Relaxation rate of a birth–death process with stimulated and spontaneous emission

A count n = 0, 1, 2, … rises by one at rate b(n) = 2n²/(n² + 16) + (n + 1) (cooperative self-activation + stimulated and spontaneous emission) and falls by one at rate d(n) = 6n/(n + 6) + 0.2n(n + 6) (Michaelis–Menten removal + recombination with an excess partner). Bound the generator's gap Δ, with no cut-off on n.

Bounds are rounded outwards (lower ones down, upper ones up), and the constant B in Hardy's inequality is rounded up. Percentages come from the printed bounds.

For any observable f, the differences f(n+1) − f(n) decay under a tridiagonal matrix whose row n is −d(n), a(n) = b(n) + d(n+1), −b(n+1). Constants drop out, so its lowest level is Δ. A positive trial vector with successive ratios v(n) gives Chen's Barta-type bound Δ ≥ inf κ(n), κ = a(n) − d(n)/v(n−1) − b(n+1)v(n).
With v = 1, κ = (2n⁷ + 32n⁶ + 232n⁵ + 1472n⁴ + 5278n³ + 15528n² + 22848n + 65088)/[5(n + 7)(n + 6)(n² + 2n + 17)(n² + 16)], and runs 678/595, 1.16, 1.38, 1.72, 2.11, 2.51, …. Its least value is at n = 0, so Δ ≥ 678/595.

From π(n+1)/π(n) = b(n)/d(n+1), the equilibrium π runs 0.55, 0.25, 0.11, 0.051, 0.023, 0.010, 0.0042, …, with median 0. Hardy's inequality gives Δ ≥ 1/(4B), where B is the largest product of a tail's probability and the resistance Σ1/(πb) between it and the median. From the unrounded π, the largest is 0.4464 × 1.806 for n ≥ 1. So Δ ≥ 1/(4 × 0.807) ≥ 0.309.

To force κ ≥ x, take p(n) = b(n+1)v(n) from the pivots p(n) = a(n) − x − b(n)d(n)/p(n−1). Long values of b, d and a are shown to five digits, but used unrounded:
n | b | d | a | p at x = 1.35, rounded down | at 1.36, up
0 | 1 | 0 | 114/35 | 1.907 | 1.898
1 | 36/17 | 79/35 | 1159/170 | 2.961 | 2.94
2 | 3.4 | 4.7 | 10.8 | 4.053 | 4.005
3 | 4.72 | 7.4 | 15.12 | 5.152 | 5.039
4 | 6 | 10.4 | 217/11 | 6.265 | 5.984
5 | 296/41 | 151/11 | 5047/205 | 7.45 | 6.698
6 | 109/13 | 17.4 | 1938/65 | 8.882 | 6.674
7 | 618/65 | 1393/65 | 35.336 | 11.04 | 3.447
8 | 10.6 | 904/35 | 41.2 | – | −39.58
As p(7) ≥ b(8), continue with v = 1. Then κ(8 + j) − 1.35 ≥ (8j⁷ + 549j⁶ + 16123j⁵ + 264401j⁴ + 2623389j³ + 15761690j² + 53007920j + 76634400)/[20(j + 14)(j + 15)(j² + 18j + 97)(j² + 16j + 80)] ≥ 0, so Δ ≥ 1.35. The pivot −39.58 shows that a finite block has a level at or below 1.36, so Δ ≤ 1.36.

The same two tests, with x optimized:
pivots kept | tail v | Δ ≥ | Δ ≤ | width over the best upper bound | seconds
2 | 1 | 1.14 | 2.22 | 80% | 0.4
4 | 1 | 1.269 | 1.58 | 23% | 0.4
6 | 1 | 1.336 | 1.403 | 5.0% | 0.4
8 | 1 | 1.3510 | 1.3616 | 0.78% | 0.4
10 | 1 | 1.35301 | 1.3543 | 0.095% | 0.5
12 | 1 | 1.35321 | 1.35333 | 0.0089% | 0.4
14 | 1 | 1.35322 | 1.35324 | 0.0015% | 0.4

So 1.35322 ≤ Δ ≤ 1.35324, a width of 0.0015% of the upper bound. Hardy reaches 23% of that bound, and v = 1 reaches 84%. The test function n has ⟨b⟩/Var n ≈ 1.96/1.41, about 1.03 times that bound (uncertified).